Handy–Bessis bounds for the potential −3/r + 4r³ + r⁴ (two dimensions, ℓ = 3)

A particle in two dimensions has H = p² + V(r), with V = −3/r + 4r³ + r⁴ and ħ = 2m = 1. Its angular momentum is ℓ = 3. Bound the lowest level of this sector, E₀.

Bounds, including derived ones, are rounded outwards (lower ones down, upper ones up). Widths and widening factors come from the printed numbers, and keep two significant digits.

The reduced radial function u obeys −u″ + Uu = Eu, with U = 8.75r⁻² − 3r⁻¹ + 4r³ + r⁴, and vanishes at the origin like r^(7/2). The lowest state has no node, so μₜ = ∫rᵗ Gu dr, with G = r^(7/2), are the moments of a positive measure. For a test function Gh, (H − E)Gh = GR with
  R = −h″ − 7r⁻¹h′ + (r⁴ + 4r³ − 3r⁻¹ − E)h.
At E = E₀, ∫GRu dr = 0. Taking h = rᵗ gives
  μₜ₊₄ + 4μₜ₊₃ − Eμₜ − 3μₜ₋₁ − t(t + 6)μₜ₋₂ = 0
With μ₀ = 1, in terms of E, μ₁, μ₋₁, μ₂ and μ₃,
  μ₄ = E + 3μ₋₁ − 4μ₃
  μ₅ = 3 − 4E + Eμ₁ − 5μ₋₁ + 16μ₃
  μ₆ = 4 + 16E + 3μ₁ − 4Eμ₁ + 20μ₋₁ + Eμ₂ − 64μ₃
  μ₇ = −16 − 64E + 15μ₁ + 16Eμ₁ − 80μ₋₁ + 3μ₂ − 4Eμ₂ + 256μ₃ + Eμ₃

Their Hankel matrix must be positive, also when weighted by r⁻¹. For instance,
  μ₂μ₄ − μ₃² = Eμ₂ − 4μ₂μ₃ + 3μ₂μ₋₁ − μ₃² ≥ 0
  μ₃μ₅ − μ₄² = −E² + 3μ₃ + 4Eμ₃ − 6Eμ₋₁ + Eμ₁μ₃ + 19μ₃μ₋₁ − 9μ₋₁² ≥ 0
Where that fails, some h has R > 0, which the integral above forbids at E₀. At E = 16.5,
  h = r⁴ − 9r³ + 30.2r² − 44.8r + 24.89
  h′ = 4r³ − 27r² + 60.4r − 44.8
  h″ = 12r² − 54r + 60.4
  R = r⁸ − 5r⁷ − 5.8r⁶ + 76r⁵ − 170.81r⁴ + 245.06r³ − 511.3r² + 891.6r − 759.485 + 238.93r⁻¹
R is positive for r > 0, with minimum 0.13 at r ≈ 1.65. As h > 0 too, the local energy E + R/h exceeds E, and E₀ > 16.5 (Barta).
At E = 18,
  h = r⁶ − 10.3r⁵ + 42.3r⁴ − 85.8r³ + 83.33r² − 25.203r − 7.71
  h′ = 6r⁵ − 51.5r⁴ + 169.2r³ − 257.4r² + 166.66r − 25.203
  h″ = 30r⁴ − 206r³ + 507.6r² − 514.8r + 166.66
  R = r¹⁰ − 6.3r⁹ + 1.1r⁸ + 83.4r⁷ − 277.87r⁶ + 490.517r⁵ − 911.022r⁴ + 1953.16r³ − 2934.54r² + 2520.264r − 1118.891 + 199.551r⁻¹
R is positive for r > 0, with minimum 0.0059 at r ≈ 1.30. Here h changes sign at r ≈ 1.97. Kept only where h < 0, so that hR < 0, the test function is a trial state of energy below E, so E₀ < 18.
The table has the best bounds found as more moments are used, each with an exactly checked h. Diagonalization guides the search for E. The interval's width is relative to the first excitation energy in this sector, E₁ − E₀ ≈ 14.6.

moments up to | matrix size | E₀ | width | seconds
r⁴ | 3 | none | — | 0.02
r⁶ | 4 | ≥ 12.9 | — | 0.04
r⁸ | 5 | [16.8, 26.8] | 0.68 | 0.05
r¹⁰ | 6 | [17.1, 17.98] | 0.060 | 0.06
r¹² | 7 | [17.761, 17.97] | 0.014 | 0.07
r¹⁴ | 8 | [17.783, 17.821] | 0.0026 | 0.09
r¹⁶ | 9 | [17.8031, 17.8095] | 4.4×10⁻⁴ | 0.1
r²⁰ | 11 | [17.80641, 17.806575] | 1.1×10⁻⁵ | 0.2
r²⁴ | 13 | [17.8065326, 17.8065381] | 3.8×10⁻⁷ | 0.2
r²⁸ | 15 | [17.8065370, 17.8065373] | 2.1×10⁻⁸ | 0.3

With moments up to r¹⁰: leaving out the matrix weighted by r⁻¹ widens the interval to [−23.0, 68.5], by a factor of 100, partly because the search misses an excluded range of E nearer E₀. Any positive factor may multiply both the measure and the test function, which changes the recursion. With moments up to r¹⁰, and factors scaled to the diagonalized state's size:

factor | E₀ | width
exp(−1.5r) | [17.69, 18.4] | 0.049
exp(−4r) | [17.57, 17.96] | 0.027
exp(−10r) | [17.43, 21.2] | 0.26
exp(−0.7r²) | [17.794, 17.90] | 0.0073
exp(−2r²) | [17.797, 17.8092] | 8.4×10⁻⁴
exp(−4r²) | [−244.3, 19.8] | 18

With the factor exp(−2r²),
  R = −h″ + (8r − 7r⁻¹)h′ + (r⁴ + 4r³ − 16r² + 32 − 3r⁻¹ − E)h
  μₜ₊₄ + 4μₜ₊₃ − 16μₜ₊₂ + [8(t + 4) − E]μₜ − 3μₜ₋₁ − t(t + 6)μₜ₋₂ = 0
At E = 17.6,
  h = r² − 0.64r + 1.4
  h′ = 2r − 0.64
  h″ = 2
  R = r⁶ + 3.36r⁵ − 17.16r⁴ + 15.84r³ + 8r² − 17.336r + 6.08 + 0.28r⁻¹
R is positive for r > 0, with minimum 0.063 at r ≈ 0.978. Also h > 0, so E₀ > 17.6.
At E = 17.88,
  h = r⁴ − 3.5r³ + 2.8r² − 1.9r − 2.1
  h′ = 4r³ − 10.5r² + 5.6r − 1.9
  h″ = 12r² − 21r + 5.6
  R = r⁸ + 0.5r⁷ − 27.2r⁶ + 65.3r⁵ − 8.38r⁴ − 114.42r³ + 88.436r² + 44.072r − 68.752 + 19.6r⁻¹
R is positive for r > 0, with minimum 0.047 at r ≈ 0.691. Here h changes sign at r ≈ 2.84, so E₀ < 17.88.

moments up to | E₀ with this factor | width | seconds
r⁴ | none | — | 0.02
r⁶ | [17.66, 19.9] | 0.15 | 0.04
r⁸ | [17.71, 17.86] | 0.010 | 0.05
r¹⁰ | [17.797, 17.8092] | 8.4×10⁻⁴ | 0.06
r¹² | [17.80647, 17.8075] | 7.1×10⁻⁵ | 0.08
r¹⁴ | [17.80648, 17.806564] | 5.8×10⁻⁶ | 0.09
r¹⁶ | [17.8065324, 17.8065389] | 4.5×10⁻⁷ | 0.1
r²⁰ | [17.8065371, 17.8065372] | 6.8×10⁻⁹ | 0.2

Perturbation theory about the Coulomb potential −28/r, whose lowest state is r^(7/2) exp(−4r), multiplies that state by 1 + h₁ + h₂ + …, with
  h₁ = (1536000r − 203175r² − 120400r³ − 72240r⁴ − 10752r⁵)/430080
Its partial sums, of the terms as rounded, compare with the best bounds on E₀ as follows.

order | energy term | sum | (sum − nearer bound)/(E₁ − E₀)
0 and 1 | 36073/1792 ≈ 20.13 | 20.13 | 0.16
2 | ≈ −6.54 | 13.59 | −0.29
3 | ≈ 37.70 | 51.29 | 2.3
4 | ≈ −599.07 | −547.78 | −39

Let E* be the lowest level for ℓ = 4. With test functions r^(9/2) exp(−2r²) h,
  R = −h″ + (8r − 9r⁻¹)h′ + (r⁴ + 4r³ − 16r² + 40 − 3r⁻¹ − E)h
  μₜ₊₄ + 4μₜ₊₃ − 16μₜ₊₂ + [8(t + 5) − E]μₜ − 3μₜ₋₁ − t(t + 8)μₜ₋₂ = 0
  μ₄ = −40 + E + 3μ₋₁ + 16μ₂ − 4μ₃
  μ₅ = 163 − 4E − 48μ₁ + Eμ₁ − 3μ₋₁ − 64μ₂ + 32μ₃
  μ₆ = −1272 + 32E + 195μ₁ − 4Eμ₁ + 60μ₋₁ + 456μ₂ + Eμ₂ − 192μ₃
At E = 24.2,
  h = r² − 0.6r + 1.6
  h′ = 2r − 0.6
  h″ = 2
  R = r⁶ + 3.4r⁵ − 16.8r⁴ + 16r³ + 6.2r² − 17.28r + 7.08 + 0.6r⁻¹
R is positive for r > 0, with minimum 0.026 at r ≈ 1.18. Also h > 0, so E* > 24.2.
At E = 24.55,
  h = r⁴ − 3.5r³ + 3.06r² − 2.25r − 2.04
  h′ = 4r³ − 10.5r² + 6.12r − 2.25
  h″ = 12r² − 21r + 6.12
  R = r⁸ + 0.5r⁷ − 26.94r⁶ + 65.99r⁵ − 12.55r⁴ − 113.235r³ + 91.377r² + 53.5575r − 85.968 + 26.37r⁻¹
R is positive for r > 0, with minimum 0.012 at r ≈ 1.24. Here h changes sign at r ≈ 2.79, so E* < 24.55.
Moments up to r²⁰ put E* in [24.5185981, 24.5185982], and E* − E₀ in [6.7120609, 6.7120611].